9 repelling beads joined by 15 springs

Classical beads a to i move in a plane. Each of the springs ab, ag, ah, bc, be, bf, cd, ci, de, di, ef, eh, fg, fi, gh has the energy r²/2, and each of the 36 pairs of beads adds 1/r, r being their distance. Springs can cross. Enclose the lowest energy E₀.

Bounds are rounded outwards (lower ones down, upper ones up), the best c down, and energies in other dimensions up. Unless stated otherwise, gaps come from the printed bounds, and shares of the gap are rounded so that they add up.

For any w > 0, 1/r ≥ m(w) − wr²/2 with m = (3/2)w^(1/3), and equality at w = 1/r³. Giving each pair a weight w leaves Σ m(w) plus a quadratic form in the positions, with the matrix Ω = L − L(w), where L is the springs' graph Laplacian and L(w) that of the weights. So Ω ⪰ 0 proves E₀ ≥ Σ m(w).

Equal weights. The degrees are 3, 4, 3, 3, 4, 4, 3, 3, 3, and det(λ − L) = λ(λ − 1)(λ − 3)³(λ − 4)²(λ − 6)². Its lowest nonzero root, 1, must cover the eigenvalue 9w of L(w), so w = 0.1111 (rounded down) and E₀ ≥ 25.95.

Paths. There are 15, 15, 6 pairs at graph distances D = 1, 2, 3. Try w = c/D³. By Cauchy–Schwarz a pair's r² is at most D times the sum of r² along a shortest path, so it loads each spring there by c/D², shared equally among such paths. The loads, divided by c, are
ab bc de eh fg fi: 1 + 3/4 + 2/9 = 1.9722
be bf ef: 1 + 2/4 + (2/3)/9 = 1.5741
ag ah cd ci di gh: 1 + 1/4 + (2/3)/9 = 1.3241
Loads up to 1 keep Ω ⪰ 0, so c ≈ 0.5070. The unrounded c gives m ≈ 1.1961, 0.5981, 0.3987 and E₀ ≥ 29.30. Testing Ω directly allows c = 0.6067, for 31.11.

Free weights. E is convex in the Gram matrix of the beads, so its minimum in 8 dimensions is easy to find, and its unrounded distances give the best w, here rounded down.
pairs | D | r | w | m | r in 2D
ab bc de eh fg fi | 1 | 1.372 | 0.387 | 1.0931 | 1.37–1.52
ag ah cd ci di gh | 1 | 1.092 | 0.767 | 1.3731 | 0.85–1.44
be bf ef | 1 | 1.146 | 0.664 | 1.3086 | 0.88–1.53
ac dh gi | 2 | 2.743 | 0.0484 | 0.5466 | 2.87–2.89
ae af bd bg bh bi ce cf df eg ei fh | 2 | 1.770 | 0.18 | 0.8469 | 1.21–2.10
ad ai cg ch dg hi | 3 | 2.953 | 0.0388 | 0.5078 | 2.45–3.49
Ω has the diagonal 0.593, 1.178, 0.593, 0.593, 1.178, 1.178, 0.593, 0.593, 0.593, and exact elimination finds only the positive pivots 0.593, 0.544, 0.007, 0.491, 0.447, 0.878, 0.006, 0.001. So E₀ ≥ 33.57. Weights of 14 digits (<0.01 s) give 33.58, and with the best of 150 descents in 2D,
33.58 ≤ E₀ ≤ 35.02.

Relative to the upper bound, the gap is 26% with equal weights, 16% with paths, 11% with the best c and 4.1% with free weights. The relaxed optimum spans 3 dimensions (numerically), with Σx² = 11.3, 1.85, 1.85 along its principal axes. The trial has Σx² = 13.0, 3.10. Of the gap, from unrounded values, 0.9% is the quadratic form Ω, and the tangents lose 99.1%, led by the rows of ae (42.2%), ag (29.6%) and be (20.4%). The best energies found in 1D (40.28) and in 3D (33.59) obey the same bound.